Bounds on the magnetization of the periodic Anderson model on the chain at n = 8/5

Spin-½ electrons move on an infinite one-dimensional lattice. Each site i also has a second orbital, labelled i′. The bonds are j–(j+1). Each site has two bonds.

  H = −Σ_bonds t T_ij + Σ_sites [U₂ d_i′ + ε′ n_i′ − v T_ii′],

with T_ij = Σ_σ (c†_iσ c_jσ + h.c.), n_i = n_i↑ + n_i↓ and d_i = n_i↑ n_i↓. Here t = 1, U₂ = 4, ε′ = −1 and v = 0.5. There are n = 8/5 electrons per site. Let m be twice the total Sᶻ per site, and e(m) the lowest energy per site at that m. How large can m be in a ground state, with and without a field term −b m?

Bounds are rounded outwards (lower ones down, upper ones up), and the lines' intercepts down. Percentages come from the printed numbers, and the percentage of saturation is rounded up.

Lower bounds come from Anderson's argument. In a symmetry-averaged state equivalent terms have equal means, so one cell of H − μ Σ (n_i + n_i′) − 2bSᶻ has the same mean as any cluster operator h with the same total coefficient for each type of term. That mean is at least the lowest level of h over all particle numbers. The coefficients are optimized on the sites 0 1, and then on 0 1 2, there with T_ij and S_i·S_j allowed on further pairs (S_i the spin at i), in 1 s a point. Upper bounds are from matrix-product states of bond dimension up to 56. The gap between the two is given relative to the energy 0.867 that the lowest trial state gains over uncorrelated sites, filled at random so as to minimize just the on-site terms. These have energy −1.372.

At m = 2/5, with sites numbered from 1 as listed, the coefficients on two sites, at μ = −0.74 and b = 0, round to
  h = −0.5(T_11′ + T_22′)/2 − T_12 + 4(d_1′ + d_2′)/2 − 0.26(n_1′ + n_2′)/2 + 0.74(n_1 + n_2)/2.
With 0, 1, 2, … electrons the lowest levels are about 0.00, −0.73, −1.46, −1.592, −1.592, −0.37, 1.08, 2.99, 4.96. The proved minimum gives e ≥ −1.5924 − 0.74 × 1.6 ≥ −2.777.

At m = 6/5, the coefficients on two sites, at μ = −1.389 and b = 0.662, round to
  h = −0.5(T_11′ + T_22′)/2 − T_12 + 4(d_1′ + d_2′)/2 + 0.389(n_1′ + n_2′)/2 + 1.389(n_1 + n_2)/2 − 1.324(Sᶻ_1 + Sᶻ_2)/2 − 1.324(Sᶻ_1′ + Sᶻ_2′)/2.
The levels are about 0.00, −0.74, −0.917, −0.950, −0.950, 0.45, 2.38, 4.93, 7.56. The proved minimum gives e ≥ −0.9501 − 1.389 × 1.6 + 0.662 × 1.2 ≥ −2.379.

The table's other lower bounds, including all those on 3 sites, come from separate certificates that are not shown. Unless stated otherwise, what follows uses the better lower bound in each row. Full polarization is m = 8/5. Each certificate holds at every m, as a line of slope b below e(m).
m | lower bound, 2 sites | lower bound, 3 sites | upper bound | gap | the better bound's line
0 | −2.777 | −2.407 | −2.239 | 19% | −2.407
2/5 | −2.777 | −2.406 | −2.238 | 19% | −2.41 + 0.01m
4/5 | −2.643 | −2.399 | −2.221 | 21% | −2.423 + 0.03m
6/5 | −2.379 | −2.170 | −2.073 | 11% | −3.342 + 0.976m
8/5 | −1.833 | −1.729 | −1.644 | 9.8% | –
At full polarization any large enough b will do, so no line is listed.

Without a field, no line may lie above a trial energy at the ground state's m. Here the state with m = 0 reaches −2.239, so m ≤ (−2.239 + 3.342)/0.976 ≤ 1.14. That is 72% of saturation at most. By convexity and spin reversal e(0) is the minimum, so full polarization costs at least −1.729 + 2.239 = 0.51 and at most −1.644 + 2.407 = 0.763 per site. To beat the state with m = 6/5, saturation needs b ≥ (−1.729 + 2.073)/0.4 ≥ 0.860.

In a field, m minimizes e − bm. A line a + sm and a trial value Φ of e − bm then require a + (s − b)m ≤ Φ.
  At b = 0.2 the state with m = 4/5 reaches −2.381, so m ≤ (−2.381 + 3.342)/(0.976 − 0.2) ≤ 1.24.
  At b = 0.4 the state with m = 6/5 reaches −2.553, so m ≥ (−2.553 + 2.410)/(0.01 − 0.4) ≥ 0.36 and m ≤ (−2.553 + 3.342)/(0.976 − 0.4) ≤ 1.37.
  At b = 0.6 the state with m = 6/5 reaches −2.793, so m ≥ (−2.793 + 2.410)/(0.01 − 0.6) ≥ 0.64 and m ≤ (−2.793 + 3.342)/(0.976 − 0.6) ≤ 1.47.
  At b = 0.8 the state with m = 6/5 reaches −3.033, so m ≥ (−3.033 + 2.423)/(0.03 − 0.8) ≥ 0.79.

Convexity also brackets the field that holds a given m between chords (lower limits under 0.01 are left out):
  m = 2/5: b ≤ (−2.073 + 2.406)/0.8 ≤ 0.42
  m = 4/5: b ≤ (−2.073 + 2.399)/0.4 ≤ 0.82
  m = 6/5: b ≥ (−2.170 + 2.221)/0.4 ≥ 0.12 and b ≤ (−1.644 + 2.170)/0.4 ≤ 1.32